²⁵Ne in the p1/2–s1/2–d5/2 shell model with a quadrupole force, spin 1/2

²⁵Ne is modelled as four protons and nine neutrons outside an inert ¹²C core, in the finite basis of the orbits 0p1/2, 1s1/2 and 0d5/2 at ε = 0, 3.1 and 3.9 MeV. They interact only through the force −0.2 MeV·(r₁r₂/b²)² P₂(cos θ₁₂) between distinct nucleons, for oscillator orbitals of length b. Bound E, the lowest of the 35 levels with spin I = 1/2 and either parity.

After allowing for any numerical error, bounds are rounded outwards (lower ones down, upper ones up). Gaps come from the printed numbers.

Diagonal elements of the interaction V, in MeV:
p1/2–p1/2, J = 0, 1: 0, 0
p1/2–s1/2, J = 0, 1: 0, 0 (T = 0) and 0, 0 (T = 1)
p1/2–d5/2, J = 2, 3: 0, 0 (T = 0) and 0, 0 (T = 1)
s1/2–s1/2, J = 0, 1: 0, 0
s1/2–d5/2, J = 2, 3: 0.08, −0.40 (T = 0) and −0.08, 0.40 (T = 1)
d5/2–d5/2, J = 0…5: −0.56, −0.37, −0.06, 0.23, 0.28, −0.20
Between J = 0 pairs in p1/2, s1/2, d5/2, V ≈ [0, 0, 0; 0, 0, −0.69; 0, −0.69, −0.56].

Average over all determinants of protons (p1/2)² (s1/2)², neutrons (p1/2)² (s1/2)² (d5/2)⁵. Pair counts times means of the unrounded V, isospin 0 then 1, are 5·(−0.200) + 15·0.200 for s1/2–d5/2 and 10·0.112 for d5/2–d5/2, with a mean of 0 for the other 48 pairs. With Σε = 31.9, this centroid, taken without regard to spin, is 35.02.

H is the sum over 78 pairs of V + (ε₁ + ε₂)/12, whose lowest eigenvalues, with their (J, T), are at least −0.422 (0⁺, 1), −0.152 (3⁺, 0), −0.089 (1⁺, 0) and −0.001 (0⁺, 1). So E ≥ 78·(−0.422) ≥ −32.92. By Sasaki's bound one pair state holds at most (13 − 1)/2 = 6 pairs, so filling the multiplets gives E ≥ 18·(−0.422) + 42·(−0.152) + 18·(−0.089) ≥ −15.59.

Minimizing ⟨H⟩ over two-body density matrices that obey necessary conditions gives a lower bound. Coupled to good angular momentum, the matrix has 30 entries, with ⟨I²⟩ = 3/4 and ⟨T²⟩ ≥ 35/4. D, Q and G require ⟨O†O⟩ ≥ 0 for O = aa, a†a† and a†a, and T1 and T2 require ⟨O†O + OO†⟩ ≥ 0 for a†a†a† and a†a†a, in blocks labelled by the rank, parity and isospin of O. Where a row's optimum clearly violates a block not yet imposed, one is named. The last row gives up isospin averaging, to fix exactly Z = 4 valence protons.
conditions | blocks, largest size | E ≥ | gap | violated eigenvalue | time
D | 16, 3 | −2.37 | 10897% | G(1⁺, 0): −11 | 20 ms
DQ | 32, 3 | 24.55 | 2979% | G(1⁺, 0): −2.5 | 30 ms
DG | 36, 3 | 29.90 | 1406% | Q(1⁺, 0): −0.15 | 30 ms
DQG | 52, 3 | 31.60 | 906% | T2(3/2⁺, 1/2): −0.19 | 30 ms
+T1 | 75, 8 | 32.79 | 556% | T2(3/2⁺, 1/2): −0.093 | 50 ms
+T2 | 102, 24 | 33.02 | 488% | – | 0.1 s
+sharp Z | 110, 48 | 34.53 | 44% | – | 1 s
From above, diagonalization in the better parity sector (146 states, 0.1 s) gives 34.68. So 34.53 ≤ E ≤ 34.68 MeV, with the lower bound from the +sharp Z row, whose own certificate isn't printed. Gaps to that upper bound are shares of 0.34 MeV, the trial state's gain below the centroid.

In the trial state, the DQG certificate's squares make up its gap of 3.08 MeV (G 56%, Q 44%). Of its 20 G blocks, these matter most. Listed, from unrounded values, are the lowest eigenvalue at the DQ optimum, the MeV lost if the block is dropped, and its squares' value in the trial state.
block | eigenvalue | loss | value
(3⁺, 0) | −1.19 | 2.4 | 1.01
(1⁺, 0) | −2.50 | 0.38 | 0.16
(2⁺, 0) | −1.19 | 0.20 | 0.19
(5⁺, 0) | −0.51 | 0.0081 | 0.05
(1⁺, 1) | −0.50 | 0.0079 | 0.32

The orbits' occupations (uncertified), and the number of pairs in the fullest J = 0 isotriplet:
optimum | p1/2 | s1/2 | d5/2 | pairs
DQ | 4.00 | 2.00 | 7.00 | 11.64
DQG | 4.00 | 3.18 | 5.82 | 3.00
+T1 | 4.00 | 2.87 | 6.13 | 3.00
+T2 | 4.00 | 3.02 | 5.99 | 3.00
diagonalization | 4.00 | 2.60 | 6.40 | 3.00

With ⟨H⟩ ≤ 34.68 added, the last rung proves that the lowest state has, on average, 3.95 to 4.00 nucleons in p1/2, 2.20 to 2.93 in s1/2 and 6.07 to 6.80 in d5/2. So s1/2 holds at least 1.07 fewer than the 4 of simple filling.